A moment hierarchy for spins 3/2 on a ring of 19 with third-neighbour bonds

All 19 sites have spin s = 3/2. H = Σ J Sᵢ·Sⱼ over 38 bonds:
J = 1 on the path 1–2–…–19, 1–4, 1–17, 1–19, 2–5, 2–18, 3–6, 3–19, 4–7, 5–8, 6–9, 7–10, 8–11, 9–12, 10–13, 11–14, 12–15, 13–16, 14–17, 15–18, 16–19
It has 2.7×10¹¹ states and 38 site symmetries. Enclose its ground-state energy E₀.

Bounds are rounded outwards (lower ones down, upper ones up), and μ is rounded up. Gaps and percentages come from the printed bounds.

Luttinger–Tisza. The matrix J has det(x − J) = (x − 4)(x⁹ + 2x⁸ − 13x⁷ − 18x⁶ + 32x⁵ + 24x⁴ − 26x³ − 7x² + 7x − 1)². Its lowest eigenvalue is about −3.7317 (2-fold), so J + μ ⪰ 0 for μ = 3.732. Then H + ½Σ μSᵢ² is a sum of squares, and E₀ ≥ −½Σ μ s(s+1) = −½(19×3.732×3.75) ≥ −132.953. With s² instead, unentangled states have ⟨H⟩ ≥ −79.772.

Or split H into solvable pieces and their symmetry images, and add up the minima. S(A) sums the spins on the sites A:
  0.5 S₁·S(2,4,17,19) ≥ −0.5×(3/2)×(6 + 1) = −5.25 [19 images]
Pairs in several pieces get their full J: 2×0.5 = 1 on 1–2, 1–4 (and pairs equivalent by symmetry). So E₀ ≥ −19×5.25 = −99.75. Luttinger–Tisza's optimum would make 0.5 S₁·S(2,4,17,19) ≈ −7.0, below its minimum.

Matrix-product states of spin 1/2 keeping 10, 30, 100 and 300 multiplets (29 s) certify E₀ ≤ −89.254, −91.151, −91.476 and −91.494. From below, minimize ⟨H⟩ over moments that obey ⟨O†O⟩ ≥ 0 for O in a growing span of operators, and two commutator conditions that any ground state meets. Quadratics are Sᵢ·Sⱼ, Sᵢ×Sⱼ and the symmetric traceless tensors SᵢᵃSⱼᵇ (also with i = j). Gaps are relative to the best trial energy, −91.494:
  the identity and the 19 spins, which is Luttinger–Tisza with the best μ (9 moments, <0.1 s): E₀ ≥ −132.941, gap 45%
  + quadratics on the 38 bonds (106 moments, <0.1 s): E₀ ≥ −93.678, gap 2.4%
  + quadratics on 95 pairs within distance 2 (346 moments, 0.3 s): E₀ ≥ −93.088, gap 1.7%
  + quadratics on all 171 pairs (459 moments, 1 s): E₀ ≥ −92.781, gap 1.4%
  + ⟨[H, Sᵢ·Sⱼ×Sₖ]⟩ = 0 (459 moments, 1 s): E₀ ≥ −92.755, gap 1.4%
  + ⟨[O†, [H, O]]⟩ ≥ 0 (459 moments, 4 s): E₀ ≥ −92.509, gap 1.1%
  + Sᵢ(Sⱼ·Sₖ) and Sᵢ·Sⱼ×Sₖ on connected sites (2879 moments, 34 s): E₀ ≥ −91.908, gap 0.45%
So −4.8373 ≤ E₀/19 ≤ −4.8154. Entanglement gains at least −79.772 + 91.494 = 11.722, and the enclosure's width, 0.414, is 3.5% of that.

The quadratics gain 40.16 in reaching −92.781. That bound falls to −96.500 (9% of the gain lost) without Sᵢ·Sⱼ, falls to −115.018 (55% of the gain lost) without Sᵢ×Sⱼ and falls to −92.797 (under 1% of the gain lost) without the tensors.

Uncertified mean ⟨Sᵢ·Sⱼ⟩ in the last relaxation (trial state in brackets), for 152 of the 171 pairs:
  distance 1: −2.58 (−2.57) on 19 pairs like 1–2, −2.26 (−2.25) on 19 pairs like 1–4
  distance 2: 2.08 (2.08) on 19 pairs like 1–3, 1.69 (1.68) on 19 pairs like 1–5, 1.13 (1.13) on 19 pairs like 1–7
  distance 3: −1.43 (−1.42) on 19 pairs like 1–6, −0.83 (−0.82) on 19 pairs like 1–8
  distance 4: 0.49 (0.48) on 19 pairs like 1–9
The pieces' gap of 9.0% arises as the trial state's unrounded correlations give 0.5 S₁·S(2,4,17,19) ≈ −4.82 against −5.25.

With ⟨H⟩ at most the trial energy, quadratics and commutators certify that in any ground state ⟨Sᵢ·Sⱼ⟩, averaged over the 19 pairs like 1–4, is in [−2.35, −2.17], out of [−3.75, 2.25]. Likewise S(S+1) ≤ 5.3, so the total spin is at most 3/2.